Local-energy lower bounds in the M = 0⁺ sector of a two-dimensional D⁻ centre with masses 4 : 1

Particles 1 and 2 are electrons from different bands, with masses 4 and 1, and 3 is a fixed donor. They move in a continuous plane with parabolic bands and 1/r potentials. With ħ = e²/ε = 1,
H = p₁²/8 + p₂²/2 − 1/r₁ − 1/r₂ + 1/r₁₂,
where r₁ and r₂ are measured from particle 3.
The M = 0⁺ sector has angular momentum 0 and even parity under reflection. Its continuum starts at E∞ = −8, the 1s energy of the neutral donor (1, 3). Bound the bottom E₁ of its spectrum from below without knowing any higher level, with gaps relative to |E∞|.

Bounds are rounded outwards (lower ones down, upper ones up). Gaps come from the printed numbers, as does the final percentage, which is rounded up.

Barta's inequality. Take φ = exp(−S), which needn't be normalizable. Writing ψ = φf gives ⟨H⟩ = ∫ |φ|² Σᵢ|∇ᵢf|²/(2mᵢ) + ⟨Hφ/φ⟩, so E₁ is at least the infimum of the local energy Hφ/φ = V + Σᵢ(ΔᵢS − |∇ᵢS|²)/(2mᵢ). The poles of the potential V cancel if S's slope in each distance is exactly that pair's reduced mass times its attraction, divided by ½ (in a plane), here 4 × 1/0.5, 1 × 1/0.5 and −0.8 × 1/0.5. That gives S₀ = 8r₁ + 2r₂ − 1.6r₁₂ and, with θᵢ the angle at particle i,
Hφ/φ = −11.6 + 3.2 cos θ₁ + 3.2 cos θ₂.
This is least on a straight line, since a stationary triangle would need all three cosines' coefficients to share a strict sign. With particle 1, 2 or 3 in the middle it is −11.6, −11.6 or −5.2, so E₁ ≥ −11.6. Dropping the repulsion gives −10, which is better. From above, 111 Hylleraas terms reach only −7.999924, so the bound is E₁ ≤ E∞ ≤ −8.000000.

Cubic corrections. Take S = S₀ + P/(ℓ² + r₁² + r₂²) with ℓ = 0.6, where the cubic P leaves those slopes unchanged wherever two particles meet. Hφ/φ is concave in P, so the best P solves a convex problem. Its terms were dropped one at a time, always the one least missed on a sample of triangles. The table admits them in the reverse order, and gives the best bound so far:
term added | E₁ ≥ | gap/|E∞|
r₁₂² | −11.6 | 0.45
r₂(r₁² − r₁₂²) | −11.6 | 0.45
r₁³ | −10.97 | 0.37
r₂³ | −9.26 | 0.16
r₁(r₂² − r₁₂²) | −8.987 | 0.12
r₁₂³ | −8.925 | 0.12
[r₁r₂(r₁ + r₂ − r₁₂) + r₁₂(r₁² + r₂²)/2] | −8.649 | 0.081
r₁₂(r₁² − r₂²) | −8.615 | 0.077
r₁² | −8.602 | 0.075
r₂² | −8.588 | 0.074
With all the terms, ℓ = 0.05 gives −9.47, ℓ = 0.1 gives −9.17, ℓ = 0.3 gives −8.676 and ℓ = 2 gives −9.14.

Certificates. Clearing denominators turns Hφ/φ − E into a polynomial of degree 11, and its Bernstein coefficients are checked to be nonnegative on boxes of size and shape that cover all triangles, however large. With P's coefficients rounded, which can cost a little,
P = 0.47r₁₂² − 1.7r₁³ − 0.94r₂³ − 0.83r₂(r₁² − r₁₂²) proves E₁ ≥ −9.28;
P = 0.465r₁₂² − 2.15r₁³ − 1.6r₂³ − 0.913r₁₂³ − 1.16r₁(r₂² − r₁₂²) − 1.63r₂(r₁² − r₁₂²) + 1.62[r₁r₂(r₁ + r₂ − r₁₂) + r₁₂(r₁² + r₂²)/2] proves E₁ ≥ −8.671. On a few triangles, the local energy of S₀ compares as follows with that for the last P, whose three parts use the unrounded slopes:
r₁, r₂, r₁₂ | Hφ/φ for S₀ | S's three slopes | V | terms linear in S | quadratic term | Hφ/φ
0.2, 0.4, 0.2 | −11.60 | 7.70, 1.12, −0.774 | −2.50 | 4.27 | −9.04 | −7.27
0.2, 0.4, 0.4 | −8.00 | 7.68, 1.29, −0.398 | −5.0000 | 5.1057 | −7.6724 | −7.5667
0.2, 0.4, 0.6 | −5.20 | 7.81, 1.64, −0.412 | −5.83 | 5.47 | −7.59 | −7.95
0.2, 1, 1.2 | −5.20 | 8.05, 0.603, −0.0578 | −5.17 | 4.83 | −8.13 | −8.47
0.4, 0.2, 0.2 | −11.60 | 6.63, 1.91, −0.841 | −2.50 | 4.58 | −7.96 | −5.88
0.6, 0.8, 1 | −7.12 | 6.81, 1.09, 0.0349 | −1.92 | 0.87 | −6.46 | −7.51
1, 0.4, 0.8 | −9.64 | 5.63, 2.24, −0.165 | −2.25 | 3.02 | −6.38 | −5.61
1.2, 1.6, 2 | −7.12 | 6.65, 1.05, 0.0132 | −0.96 | 0.25 | −6.11 | −6.82

What holds the cubic bound down at ℓ = 0.6. The dual optimum (uncertified) is a distribution over the triangles where Hφ/φ is least. Each row merges nearby triangles and shows the heaviest:
weight | r₁, r₂, r₁₂
48% | 0.221, 0.718, 0.882
21% | ≈ 0, 0.488, 0.488 (flat)
11% | infinitely large, as 1.00 : 1.00 : ≈ 0 (flat)
9% | 0.108, 0.108, ≈ 0 (flat)
4% | infinitely large, as ≈ 0 : 1.00 : 1.00 (flat)
4% | infinitely large, as 1.00 : ≈ 0 : 1.00 (flat)
3% | all others

Higher degrees. Take S = S₀ + P/(ℓ² + r₁² + r₂²)ⁿ, with P of degree 2n + 1 and ℓ from a coarse scan:
n | coefficients | ℓ | E₁ ≥ | gap/|E∞| | seconds
1 | 10 | 0.6 | −8.588 | 0.074 | 0.9
2 | 40 | 0.3 | −8.0129 | 0.0016 | 7
3 | 98 | 0.4 | −8.000695 | 8.7e-5 | 60
So −8.000695 ≤ E₁ ≤ −8.000000. That doesn't decide whether electron 2 binds, but any binding is under 0.0087% of |E∞|.